Two-electron density-matrix bounds for PH₂, (5e, 5o)

The model geometry is C2v, with these bond lengths in Å: each P–H 1.43. Angle: H1–P–H2 91°. H is the Coulomb Hamiltonian of 5 electrons in the 5 natural orbitals of a ²B₁ CASSCF/cc-pVTZ solution, with 6 inner orbitals (4 a₁, 1 b₁, 1 b₂) kept full. This finite model is defined by its integrals in double precision, and its lower bounds say nothing about the continuum.

Orbitals (C2v labels; main atomic weights):
1 (a₁): σ(P–H); P 3p 49%, H 1s 44%
2 (b₂): σ(P–H); H 1s 53%, P 3p 45%
3 (b₁): P 3pπ
4 (b₂): σ*(P–H); P 3p 50%, H 1s 46%
5 (a₁): σ*(P–H); H 1s 50%, P 3p 32%

The determinant Φ with occupations |22100⟩ and unpaired spins up lies at −341.8807 hartree. E is H's lowest doublet eigenvalue, in millihartree (mEh) from there, and −E will be called the correlation energy. How closely does each positivity condition bound E, and what does it forbid?

Energy bounds are rounded outwards (lower ones down, upper ones up). The gaps and percentages that follow come from the printed numbers, and are rounded up where marked ≤ and down where marked ≥.

⟨H⟩ is linear in the one- and two-electron density matrices (the moments), so its minimum under conditions that every state obeys is a lower bound, here certified in interval arithmetic. The minimizing moments are called the optimum. With annihilators a, occupations n = a†a and their total N, ⟨B†B⟩ ≥ 0 for any linear combination B of monomials aa (D), a†a† (Q) or a†a (G). For aaa (T1) or a†aa (T2), the three-electron terms cancel in ⟨B†B + BB†⟩ ≥ 0. With S_z = S = 1/2, the sum rules are ⟨X(N↑ − 3)⟩ = ⟨X(N↓ − 2)⟩ = ⟨XS₊⟩ = 0 for X = 1 or a†a. They fix 3 ↑↑, 6 ↑↓ and 1 ↓↓ electron pairs, and 1, 6 and 3 hole pairs. The 153 distinct moments fill blocks of these sizes.
operators | A₁ | A₂ | B₁ | B₂
D, Q, ΔS_z = 0 | 9 | 4 | 4 | 8
D, Q, ΔS_z = ±1 | 2 | 2 | 2 | 4
G, ΔS_z = 0 | 18 | 8 | 8 | 16
G, ΔS_z = ±1 | 9 | 4 | 4 | 8
T1, ΔS_z = ±1/2 | 14 | 12 | 10 | 14
T1, ΔS_z = ±3/2 | 2 | 4 | 2 | 2
T2, ΔS_z = ±1/2 | 52 | 36 | 35 | 52
T2, ΔS_z = ±3/2 | 14 | 12 | 10 | 14

H couples Φ by V = 132 mEh to a function with occupations |11111⟩ that lies Δ = 1631 above it, so those two alone reach about Δ/2 − √(V² + Δ²/4) = −11. Full CI (19 ²B₁ functions) gives a state Ψ with the leading weights |22100⟩ 0.975, |11111⟩ 0.010, |20120⟩ 0.0051, |02102⟩ 0.0034, |20102⟩ 0.0026, |12101⟩ 0.0014 and occupations 1.979, 1.973, 1.000, 0.025, 0.024. Ψ proves E ≤ −32.2812 and is numerically exact, so a lower bound's gap to that is its own slack. Among cheaper upper bounds, CISD (14 functions) gives −31.87 and CISDT (18 functions) gives −31.94, with excitations counted by orbital occupations.

In the ladder, Pauli caps each spin orbital at one electron. An eigenvalue is the least value of a condition's mean square over B with coefficients of norm 1, and the last column has those below −10⁻⁵ of the next two conditions, at each optimum.
conditions | E ≥ | gap | gap over −E | seconds | eigenvalues
D | −1054 | 1021.7188 | 3165% | 0.04 | Q −1.5, G −3.8
D+Pauli | −576 | 543.7188 | 1684% | 0.03 | Q −1.0, G −2.0
DQ | −48.07 | 15.7888 | 49% | 0.05 | G −0.094, T1 −0.038
DG | −33.549 | 1.2678 | 3.9% | 0.07 | Q −0.0078, T1 −0.0074
DQG | −33.116 | 0.8348 | 2.6% | 0.1 | T1 −0.0018, T2 −0.0030
DQG+T1 | −32.2948 | 0.0136 | 0.042% | 0.2 | T2 −0.00004
DQG+T2 | −32.2815 | 0.0003 | 0.00093% | 0.4 | –
DQG+T1+T2 | −32.2814 | 0.0002 | ≤ 0.00062% | 0.6 | –

D alone lets orbital 2 [σ(P–H)] hold 2.44 electrons, and Pauli closes 47% of the D gap.

The D+Pauli optimum violates Q, for example on orbitals 1, 2 [σ(P–H)]. Take B₁ = a†₂↑a†₂↓ and B₂ = a†₁↑a†₁↓.
rounded mean of | Ψ | D+Pauli
B₁†B₁ = (1−n₂↑)(1−n₂↓) = 1 − n₂↑ − n₂↓ + n₂↑n₂↓ | 0.008 | 0.474
B₂†B₂ = (1−n₁↑)(1−n₁↓) = 1 − n₁↑ − n₁↓ + n₁↑n₁↓ | 0.005 | 0.473
B₁†B₂ = a₂↓a₂↑a†₁↑a†₁↓ = a†₁↑a†₁↓a₂↓a₂↑ | 0.006 | −1.415
In the last column the cross term's size exceeds the Cauchy–Schwarz limit √(0.474×0.473) = 0.473. For B = B₁ + B₂, ⟨B†B⟩ = 0.474 + 0.473 − 2×1.415 = −1.883, against 0.025 in Ψ. In all, Q closes 97% of the D+Pauli gap. Imposing this 2×2 block alone gives E ≥ −375, or 38% of the gain from Q. All of Q on these 2 orbitals gives E ≥ −175.5, or 76% of that gain.

The DQ optimum violates G, for example on orbitals 4, 5 [σ*(P–H)]. Take B₁ = a†₄↑a₅↓ and B₂ = a†₅↑a₄↓.
rounded mean of | Ψ | DQ
B₁†B₁ = (1−n₄↑)n₅↓ = n₅↓ − n₄↑n₅↓ | 0.006 | −0.003
B₂†B₂ = n₄↓(1−n₅↑) = n₄↓ − n₄↓n₅↑ | 0.007 | −0.003
B₁†B₂ = a†₅↓a₄↑a†₅↑a₄↓ = −a†₅↑a†₅↓a₄↓a₄↑ | −0.006 | −0.011
The last column's −0.003 for B₁ is already impossible, and the cross term makes it worse. For B = B₁ + B₂, ⟨B†B⟩ = −0.003 − 0.003 − 2×0.011 = −0.028, against 0.001 in Ψ. In all, G closes 95% of the DQ gap. Imposing this 2×2 block alone gives E ≥ −45.67, or 16% of the gain from G. All of G on these 2 orbitals gives E ≥ −44.31, or 25% of that gain.

The DG optimum violates Q, for example on orbitals 1 [σ(P–H)] and 5 [σ*(P–H)]. Take B₁ = a†₅↑a†₅↓ and B₂ = a†₁↑a†₁↓.
rounded mean of | Ψ | DG
B₁†B₁ = (1−n₅↑)(1−n₅↓) = 1 − n₅↑ − n₅↓ + n₅↑n₅↓ | 0.9823 | 0.9848
B₂†B₂ = (1−n₁↑)(1−n₁↓) = 1 − n₁↑ − n₁↓ + n₁↑n₁↓ | 0.0049 | 0.0040
B₁†B₂ = a₅↓a₅↑a†₁↑a†₁↓ = a†₁↑a†₁↓a₅↓a₅↑ | −0.0584 | −0.0773
In the last column the cross term's size exceeds the Cauchy–Schwarz limit √(0.9848×0.0040) = 0.0628. For B = B₁ + 10B₂, ⟨B†B⟩ = 0.9848 + 100×0.0040 − 20×0.0773 = −0.1612, against 0.3043 in Ψ. In all, Q closes 34% of the DG gap. Imposing this 2×2 block alone gives E ≥ −33.486, or 15% of the gain from Q. All of Q on these 2 orbitals gives E ≥ −33.448, or 23% of that gain.

The DQG optimum violates T1, for example on orbitals 1, 2 [σ(P–H)] and 5 [σ*(P–H)]. Take B₁ = a₅↑a₂↓a₂↑ and B₂ = a₅↑a₁↓a₁↑ (braces are anticommutators).
rounded mean of | Ψ | DQG
{B₁†, B₁} = n₂↑n₂↓n₅↑ + (1−n₂↑)(1−n₂↓)(1−n₅↑) = 1 − n₂↑ − n₂↓ − n₅↑ + n₂↑n₂↓ + n₂↑n₅↑ + n₂↓n₅↑ | 0.0097 | 0.0111
{B₂†, B₂} = n₁↑n₁↓n₅↑ + (1−n₁↑)(1−n₁↓)(1−n₅↑) | 0.0040 | 0.0028
{B₁†, B₂} = [n₅↑ + (1−n₅↑)]a†₂↑a†₂↓a₁↓a₁↑ = a†₂↑a†₂↓a₁↓a₁↑ | 0.0057 | 0.0068
In the last column the cross term's size exceeds the Cauchy–Schwarz limit √(0.0111×0.0028) = 0.0056. For B = B₁ − 2B₂, ⟨B†B + BB†⟩ = 0.0111 + 4×0.0028 − 4×0.0068 = −0.0049, against 0.0029 in Ψ. In all, T1 closes 98% of the DQG gap. Imposing this 2×2 block alone gives E ≥ −33.045, or 8.6% of the gain from T1. All of T1 on these 3 orbitals gives E ≥ −32.976, or 17% of that gain.

The DQG optimum violates T2, for example on orbitals 1, 2 [σ(P–H)] and 4, 5 [σ*(P–H)]. Take B₁ = a†₄↓a₅↑a₂↓ and B₂ = a†₅↓a₅↑a₁↓.
rounded mean of | Ψ | DQG
{B₁†, B₁} = n₂↓(1−n₄↓)n₅↑ + (1−n₂↓)n₄↓(1−n₅↑) = n₄↓ − n₂↓n₄↓ + n₂↓n₅↑ − n₄↓n₅↑ | 0.0099 | 0.0111
{B₂†, B₂} = n₁↓n₅↑(1−n₅↓) + (1−n₁↓)(1−n₅↑)n₅↓ | 0.0057 | 0.0034
{B₁†, B₂} = −[n₅↑ + (1−n₅↑)]a†₂↓a†₅↓a₄↓a₁↓ = −a†₂↓a†₅↓a₄↓a₁↓ | −0.0068 | −0.0070
In the last column the cross term's size exceeds the Cauchy–Schwarz limit √(0.0111×0.0034) = 0.0061. For B = B₁ + 2B₂, ⟨B†B + BB†⟩ = 0.0111 + 4×0.0034 − 4×0.0070 = −0.0033, against 0.0055 in Ψ. In all, T2 closes 99.96% of the DQG gap. Imposing this 2×2 block alone gives E ≥ −33.093, or 2.8% of the gain from T2. All of T2 on these 4 orbitals gives E ≥ −32.2986, or 98% of that gain.

The DQG+T1 optimum violates T2, for example on orbitals 1, 2 [σ(P–H)], 3 [P 3pπ] and 4, 5 [σ*(P–H)]. Take B₁ = a†₁↑a₄↓a₃↓, B₂ = a†₂↑a₅↓a₃↓, B₃ = a†₅↑a₃↓a₂↓ and B₄ = a†₄↑a₃↓a₁↓.
rounded mean of | Ψ | DQG+T1
{B₁†, B₁} = (1−n₁↑)n₃↓n₄↓ + n₁↑(1−n₃↓)(1−n₄↓) = n₁↑ − n₁↑n₃↓ − n₁↑n₄↓ + n₃↓n₄↓ | 0.980297 | 0.980196
{B₂†, B₂} = (1−n₂↑)n₃↓n₅↓ + n₂↑(1−n₃↓)(1−n₅↓) | 0.979062 | 0.978976
{B₃†, B₃} = n₂↓n₃↓(1−n₅↑) + (1−n₂↓)(1−n₃↓)n₅↑ | 0.005357 | 0.005265
{B₄†, B₄} = n₁↓n₃↓(1−n₄↑) + (1−n₁↓)(1−n₃↓)n₄↑ | 0.004163 | 0.004085
{B₁†, B₂} = −[n₃↓ + (1−n₃↓)]a†₂↑a†₄↓a₅↓a₁↑ = −a†₂↑a†₄↓a₅↓a₁↑ | −0.004534 | −0.004563
{B₁†, B₃} = −[n₃↓ + (1−n₃↓)]a†₄↓a†₅↑a₂↓a₁↑ = −a†₄↓a†₅↑a₂↓a₁↑ | 0.050900 | 0.050837
{B₁†, B₄} = [n₃↓ + (1−n₃↓)]a†₄↑a†₄↓a₁↓a₁↑ = a†₄↑a†₄↓a₁↓a₁↑ | −0.037671 | −0.037541
{B₂†, B₃} = [n₃↓ + (1−n₃↓)]a†₅↑a†₅↓a₂↓a₂↑ = a†₅↑a†₅↓a₂↓a₂↑ | −0.051078 | −0.051034
{B₂†, B₄} = −[n₃↓ + (1−n₃↓)]a†₄↑a†₅↓a₂↑a₁↓ = −a†₄↑a†₅↓a₂↑a₁↓ | 0.051090 | 0.051004
{B₃†, B₄} = −[n₃↓ + (1−n₃↓)]a†₂↓a†₄↑a₅↑a₁↓ = −a†₂↓a†₄↑a₅↑a₁↓ | −0.004536 | −0.004541
For B = 5B₁ − 6B₂ − 60B₃ + 50B₄, the last column gives ⟨B†B + BB†⟩ = 25×0.980196 + 36×0.978976 + 3600×0.005265 + 2500×0.004085 + 60×0.004563 − 600×0.050837 − 500×0.037541 − 720×0.051034 − 600×0.051004 + 6000×0.004541 = −0.185264, against 0.128737 in Ψ. In all, T2 closes 99% of the DQG+T1 gap. Imposing this 4×4 block alone gives E ≥ −32.2942, or 4.5% of the gain from T2.

The optima's moments, here and above, are uncertified. In this selection, n with no arrow counts both spins, and S is an orbital's spin.
rounded mean of | Ψ | DQG+T1+T2 | DQG+T1 | DQG | DQ
n₁ | 1.979 | 1.979 | 1.979 | 1.977 | 1.969
n₂ | 1.973 | 1.973 | 1.973 | 1.973 | 1.970
n₃ | 1.000 | 1.000 | 1.000 | 1.000 | 1.000
n₄ | 0.025 | 0.025 | 0.025 | 0.027 | 0.030
n₅ | 0.024 | 0.024 | 0.024 | 0.023 | 0.031
a†₄↑a†₄↓a₂↓a₂↑ | −0.071 | −0.071 | −0.071 | −0.083 | −0.099
a†₅↑a†₅↓a₁↓a₁↑ | −0.058 | −0.058 | −0.059 | −0.072 | −0.097
a†₅↑a†₅↓a₂↓a₂↑ | −0.051 | −0.051 | −0.051 | −0.049 | −0.057
S₁·S₂ | −0.008 | −0.008 | −0.008 | −0.005 | −0.004

So −32.2814 ≤ E ≤ −32.2812. CISD provably holds at least 31.87/33.116 ≥ 96.2% of the correlation energy by DQG, and 31.87/32.2814 ≥ 98.7% by DQG+T1+T2.